Ising model on the simple cubic lattice, with J₁, J₂, J₃, J₄, J₅ and J₇

The infinite simple cubic lattice consists of the integer points (x, y, z), with metric R² = x² + y² + z². Each site has a spin σ = ±1, and H = Σ J σᵢσⱼ, counting each pair once, with couplings labelled by symmetry class.

class | R² | example | pairs per site
1 | 1 | (0,0,0) to (1,0,0) | 3
2 | 2 | (0,0,0) to (1,1,0) | 6
3 | 3 | (0,0,0) to (1,1,1) | 4
4 | 4 | (0,0,0) to (2,0,0) | 3
5 | 5 | (0,0,0) to (2,1,0) | 12
7 | 8 | (0,0,0) to (2,2,0) | 6

Bound the ground-state energy per site, E₀, for (J₁, J₂, J₃, J₄, J₅, J₇) = (−3, 1, 1, −1, 1, −1), (12, 2, 3, 1, −1, 1), (−8, 2, 1, 1, −2, 4) and (5, 1, 5, 4, −4, 4).

With spatial averages C = ⟨σᵢσⱼ⟩, the energy per site is E = 3J₁C₁ + 6J₂C₂ + 4J₃C₃ + 3J₄C₄ + 12J₅C₅ + 6J₇C₇. An inequality that holds in every state of a small cluster can be averaged over all the cluster's symmetry images. That makes it a linear constraint on these moments in any configuration, periodic or not. Below, a, b, c, … are the values on a cluster's sites, in order, and brackets give the classes of their pairs. Each step adds a constraint that the last optimum violates, and minimizes E again. The steps were picked from a wider search, with the final certificate known.

For (−3, 1, 1, −1, 1, −1), E = −9C₁ + 6C₂ + 4C₃ − 3C₄ + 12C₅ − 6C₇. Term by term, E ≥ −40 at the moments (C₁, C₂, C₃, C₄, C₅, C₇) = (1, −1, −1, 1, −1, 1).
On the triangle a (0,0,0), b (1,0,0), c (2,2,0) [ab in class 1; bc in 5; ac in 7], ⟨(b+c−a)²⟩ = 3 − 2C₁ + 2C₅ − 2C₇ ≥ 1, as the sum is odd, so L₁ = 1 − C₁ + C₅ − C₇ ≥ 0. It was −2 at the last optimum; now linear programming gives E ≥ −28 at (1, −1, −1, 1, −1, −1).
On the right triangle a (0,0,0), b (2,1,0), c (1,0,1) [ac in 2; bc in 3; ab in 5], (a+b+c)² ≥ 1 gives L₂ = 1 + C₂ + C₃ + C₅ ≥ 0. It was −2; now E ≥ −20 at (1, −1, 1, 1, −1, −1).
On (0,0,0), (2,0,0), (0,1,0) [ac in 1; ab in 4; bc in 5], (b+c−a)² ≥ 1 gives L₃ = 1 − C₁ − C₄ + C₅ ≥ 0. It was −2; now E ≥ −16 at (1, −1, −1, 1, 1, 1).
On (1,0,0), (0,1,0), (0,0,1) [all pairs in class 2], (a+b+c)² ≥ 1 gives L₄ = 1 + 3C₂ ≥ 0. It was −2; now E ≥ −14 at (1, −1/3, −1, 1/3, 1/3, 1/3).
The certificate is E + 14 = 6L₁ + 3L₂ + 3L₃ + L₄ + (1 + C₃), in which no term is negative. From above, a search of periodic cells suggests σ = −1 only where z ≡ 0 mod 2 (2-site cell). Per cell 2 of 6, 8 of 12, 8 of 8, 0 of 6, 8 of 24 and 0 of 12 pairs are antiparallel, and the moments are (1/3, −1/3, −1, 1, 1/3, 1), so E₀ = −14.
Relative to the ordering energy (a uniformly random configuration’s energy minus this one’s), 14, the gap went 186%, 100%, 43%, 14%, 0, and dropping one constraint reopens it to 76% (L₁), 29% (L₂), 33% (L₃) or 14% (L₄). The simpler choice of σ = +1 everywhere has moments (1, 1, 1, 1, 1, 1), so the certificate's nonzero terms are L₂ = 4, L₄ = 4 and 1 + C₃ = 2, and it lies 3·4 + 4 + 2 = 18 above the lower bound.

For (12, 2, 3, 1, −1, 1), E = 36C₁ + 12C₂ + 12C₃ + 3C₄ − 12C₅ + 6C₇. With L₁ to L₄, E ≥ −73 at (−1, −1/3, −1, −1, 1, −1).
On (0,0,0), (1,0,0), (2,0,0) [ab, bc in 1; ac in 4], (a+b+c)² ≥ 1 gives L₅ = 1 + 2C₁ + C₄ ≥ 0. It was −2; now E ≥ −67 at (−1, −1/3, −1, 1, 1, −1).
On a (0,0,0), b (1,0,0), c (0,1,0), d (1,1,0), e (2,2,0) [ab, ac, bd, cd in 1; ad, bc, de in 2; be, ce in 5; ae in 7], ⟨(a+b+c+d−e)²⟩ = 5 + 8C₁ + 2C₂ − 4C₅ − 2C₇ ≥ 1, so L₆ = 2 + 4C₁ + C₂ − 2C₅ − C₇ ≥ 0. It was −10/3; now E ≥ −44 at (−1/2, −1/3, −1, 0, 1/3, −1).
On the centred tetrahedron a (0,0,0), b (2,2,0), c (1,1,1), d (2,0,2), e (0,2,2) [ac, bc, cd, ce in 3; ab, ad, ae, bd, be, de in 7], ⟨(a+b+c+d+e)²⟩ = 5 + 8C₃ + 12C₇ ≥ 1, so L₇ = 1 + 2C₃ + 3C₇ ≥ 0. It was −4; now E ≥ −26 at (−1, −1/3, 1/4, 1, −11/12, −1/2).
On a (0,0,0), b (1,0,0), c (0,1,0), d (1,1,0), e (0,0,1), f (1,0,1), g (0,1,1) [ab, ac, ae, bd, bf, cd, cg, ef, eg in 1; ad, af, ag, bc, be, ce, df, dg, fg in 2; bg, cf, de in 3], ⟨(a+b+c+d+e+f+g)²⟩ = 7 + 18C₁ + 18C₂ + 6C₃ ≥ 1, so L₈ = 1 + 3C₁ + 3C₂ + C₃ ≥ 0. It was −11/4; now E ≥ −23 at (−1, 1, −1, 1, −2/3, 1/3).
On (0,0,0), (1,0,0), (2,1,0) [ab in 1; bc in 2; ac in 5], (a+b−c)² ≥ 1 gives L₉ = 1 + C₁ − C₂ − C₅ ≥ 0. It was −1/3, but (−1/3, 1/3, −1, −1/3, 1/3, 1/3) still reaches −23.
On a (1,0,−1), b (0,−1,0), c (2,0,0), d (0,1,0), e (1,0,1) [ac, ce in 2; ab, ad, be, de in 3; ae, bd in 4; bc, cd in 5], ⟨(a+b−c+d+e)²⟩ = 5 − 4C₂ + 8C₃ + 4C₄ − 4C₅ ≥ 1, so L₁₀ = 1 − C₂ + 2C₃ + C₄ − C₅ ≥ 0. It was −2; now E ≥ −65/3 at (−5/9, 1/3, −1/3, 1/9, 1/9, −1/9).
The certificate is E + 65/3 = (7/3)L₅ + 4L₆ + (10/3)L₇ + 4L₈ + (10/3)L₉ + (2/3)L₁₀. Take σ = −1 only where 2x + 3y − 2z ≡ 0, 1, 2 mod 6 (6-site cell). Per cell 14 of 18, 12 of 36, 16 of 24, 8 of 18, 32 of 72 and 20 of 36 pairs are antiparallel, which matches the optimum, so E₀ = −65/3.
Relative to the ordering energy, 65/3, the gap went 237%, 209%, 103%, 20%, 6.2%, 6.2%, 0, and dropping one constraint reopens it to 15% (L₅), 9.8% (L₆), 25% (L₇), 20% (L₈), 4.7% (L₉) or 6.2% (L₁₀). As C₃ = −1/3 − (1/3)L₅ − L₆ − (1/3)L₇ + L₈ + (5/3)L₉ + (1/3)L₁₀, any configuration within ε of E₀ has −1/3 − (1/4)ε ≤ C₃ ≤ −1/3 + (1/2)ε.

For (−8, 2, 1, 1, −2, 4), E = −24C₁ + 12C₂ + 4C₃ + 3C₄ − 24C₅ + 24C₇. With L₁ to L₁₀, E ≥ −75 at (1, −1/3, 1, −1, 1, −1).
On the sites of L₁, (a−b+c)² ≥ 1 gives L₁₁ = 1 − C₁ − C₅ + C₇ ≥ 0. It was −2; now E ≥ −32 at (1, −1/3, −1/4, −1, −1/6, −1/6).
On (0,0,0), (1,0,0), (0,1,0) [ab, ac in 1; bc in 2], (b+c−a)² ≥ 1 gives L₁₂ = 1 − 2C₁ + C₂ ≥ 0. It was −4/3; now E ≥ −31 at (1/3, −1/3, 0, −1, 1/3, −1/3).
On a (0,0,0), b (1,0,0), c (2,0,0), d (0,1,0), e (1,1,0), f (2,1,0), g (0,2,0), k (1,2,0), l (2,2,0) [ab, ad, bc, be, cf, de, dg, ef, ek, fl, gk, kl in 1; ae, bd, bf, ce, dk, eg, el, fk in 2; ac, ag, bk, cl, df, gl in 4; af, ak, bg, bl, cd, ck, dl, fg in 5; al, cg in 7], ⟨(a−b+c−d+e−f+g−k+l)²⟩ = 9 − 24C₁ + 16C₂ + 12C₄ − 16C₅ + 4C₇ ≥ 1, so L₁₃ = 2 − 6C₁ + 4C₂ + 3C₄ − 4C₅ + C₇ ≥ 0. It was −6; now E ≥ −26 at (1/12, −1/3, −1/4, 1, 3/4, −1/6).
On a (0,0,0), b (1,0,0), c (2,0,0), d (0,1,0), e (0,2,0), f (0,0,1), g (1,1,1), k (0,0,2) [ab, ad, af, bc, de, fk in 1; bd, bf, bg, df, dg, fg in 2; ag, cg, eg, gk in 3; ac, ae, ak in 4; be, bk, cd, cf, dk, ef in 5; ce, ck, ek in 7], ⟨(2c+2e+g+2k−a−b−d−f)²⟩ = 17 − 6C₁ + 10C₃ − 12C₄ − 24C₅ + 24C₇ ≥ 1, so L₁₄ = 8 − 3C₁ + 5C₃ − 6C₄ − 12C₅ + 12C₇ ≥ 0. It was −21/2; now E ≥ −119/5 at (−1/15, −1/3, 1, 1/15, 1/15, −1).
On (2,0,0), (0,2,0), (0,0,2) [all pairs in class 7], (a+b+c)² ≥ 1 gives L₁₅ = 1 + 3C₇ ≥ 0. It was −2; now E ≥ −135/7 at (3/7, −1/7, 1, 17/21, 5/21, −1/3).
On (0,0,0), (2,0,0), (0,2,0) [ab, ac in 4; bc in 7], (b+c−a)² ≥ 1 gives L₁₆ = 1 − 2C₄ + C₇ ≥ 0. It was −20/21; now E ≥ −19 at (2/3, 1/3, 0, 1/3, 0, −1/3).
The certificate is E + 19 = (1/3)L₇ + 4L₁₁ + 3L₁₃ + (2/3)L₁₄ + (7/3)L₁₅ + L₁₆. Take σ = −1 only where z ≡ 0, 1 mod 4 (4-site cell). Per cell 2 of 12, 8 of 24, 8 of 16, 4 of 12, 24 of 48 and 16 of 24 pairs are antiparallel, which matches the optimum, so E₀ = −19.
Relative to the ordering energy, 19, the gap went 295%, 68%, 63%, 37%, 25%, 1.5%, 0, and dropping one constraint reopens it to 8.4% (L₁₁), 63% (L₁₃), 26% (L₁₄), 25% (L₁₅) or 1.5% (L₁₆). Dropping just L₇ costs nothing. For general couplings the multipliers are (12J₃ + 20J₅ − 5J₁ − 5J₂)/6 on L₇, 4J₅ − 4J₁ − 10J₂ on L₁₁, 3J₂/2 on L₁₃, (J₁ + J₂ − 4J₅)/3 on L₁₄, (14J₁ + 23J₂ − 24J₃ + 6J₄ − 8J₅ + 24J₇)/12 on L₁₅ and (5J₂ + 16J₅ − 4J₁ − 6J₄)/4 on L₁₆. Varying J₇ alone, the proof holds for J₇ ≥ 17/6.

For (5, 1, 5, 4, −4, 4), E = 15C₁ + 6C₂ + 20C₃ + 12C₄ − 48C₅ + 24C₇. With L₁ to L₁₆, E ≥ −52679/1151 at (−997/3453, 281/3453, 65/1151, −1387/3453, 725/1151, −1/3).
On (2,0,0), (0,2,0), (0,0,1) [ac, bc in 5; ab in 7], (a+b−c)² ≥ 1 gives L₁₇ = 1 − 2C₅ + C₇ ≥ 0. It was −2048/3453; now E ≥ −2338/65 at (−16/65, −11/195, −6/65, −33/65, 71/195, −53/195).
On (0,0,0), (2,0,0), (1,2,0) [ab in 4; ac, bc in 5], (a+b−c)² ≥ 1 gives L₁₈ = 1 + C₄ − 2C₅ ≥ 0. It was −46/195; now E ≥ −244/7 at (−8/21, 2/21, −1/7, −5/21, 8/21, −5/21).
On a (1,1,−1), b (0,0,0), c (2,0,0), d (1,1,0), e (0,2,0), f (2,2,0), g (1,1,1) [ad, dg in 1; bd, cd, de, df in 2; ab, ac, ae, af, bg, cg, eg, fg in 3; ag, bc, be, cf, ef in 4; bf, ce in 7], ⟨(a+b+c+d+e+f+g)²⟩ = 7 + 4C₁ + 8C₂ + 16C₃ + 10C₄ + 4C₇ ≥ 1, so L₁₉ = 3 + 2C₁ + 4C₂ + 8C₃ + 5C₄ + 2C₇ ≥ 0. It was −4/21; now E ≥ −2357/68 at (−27/68, 2/17, −5/34, −7/34, 13/34, −4/17).
On a (0,0,−2), b (0,0,−1), c (0,−2,0), d (0,−1,0), e (−2,0,0), f (−1,0,0), g (0,0,0), k (1,0,0), l (2,0,0), m (0,1,0), o (0,2,0), p (0,0,1), r (0,0,2), add these lines, whose means follow the arrows:
  4(bg + dg + fg + gk + gm + gp) → 24C₁
  4(bp + dm + fk) − 4(ag + cg + eg + gl + go + gr) → −12C₄
  −2(ad + af + ak + am + bc + be + bl + bo + cf + ck + cp + de + dl + dr + em + ep + fo + fr + ko + kr + lm + lp + mr + op) → −48C₅
  ac + ae + al + ao + ce + cl + cr + eo + er + lo + lr + or → 12C₇
Over 2¹³ states the least sum is −24, so L₂₀ = 2 + 2C₁ − C₄ − 4C₅ + C₇ ≥ 0. It was −6/17; now E ≥ −33 at (−1/3, 0, 0, −1/3, 1/3, −1/3).
The certificate is E + 33 = 5L₇ + (2/5)L₈ + (9/10)L₁₇ + (117/10)L₁₈ + (6/5)L₁₉ + (57/10)L₂₀. Take σ = −1 only where x + 2y − z ≡ 0, 1 mod 4 (4-site cell). Per cell 8 of 12, 12 of 24, 8 of 16, 8 of 12, 16 of 48 and 16 of 24 pairs are antiparallel, which matches the optimum, so E₀ = −33.
Relative to the ordering energy, 33, the gap went 39%, 9.0%, 5.6%, 5.0%, 0, and dropping one constraint reopens it to 2.0% (L₇), 0.22% (L₁₇), 2.3% (L₁₈), 3.0% (L₁₉) or 5.0% (L₂₀). Dropping just L₈ costs nothing. As C₇ = −1/3 + (2/3)L₇ + (4/15)L₈ − (2/5)L₁₇ + (4/5)L₁₈ − (1/5)L₁₉ − (1/5)L₂₀, any configuration within ε of E₀ has −1/3 − (4/9)ε ≤ C₇ ≤ −1/3 + (2/3)ε.

The searches whose results were kept took 0.3 s, with candidate clusters and inequalities already listed.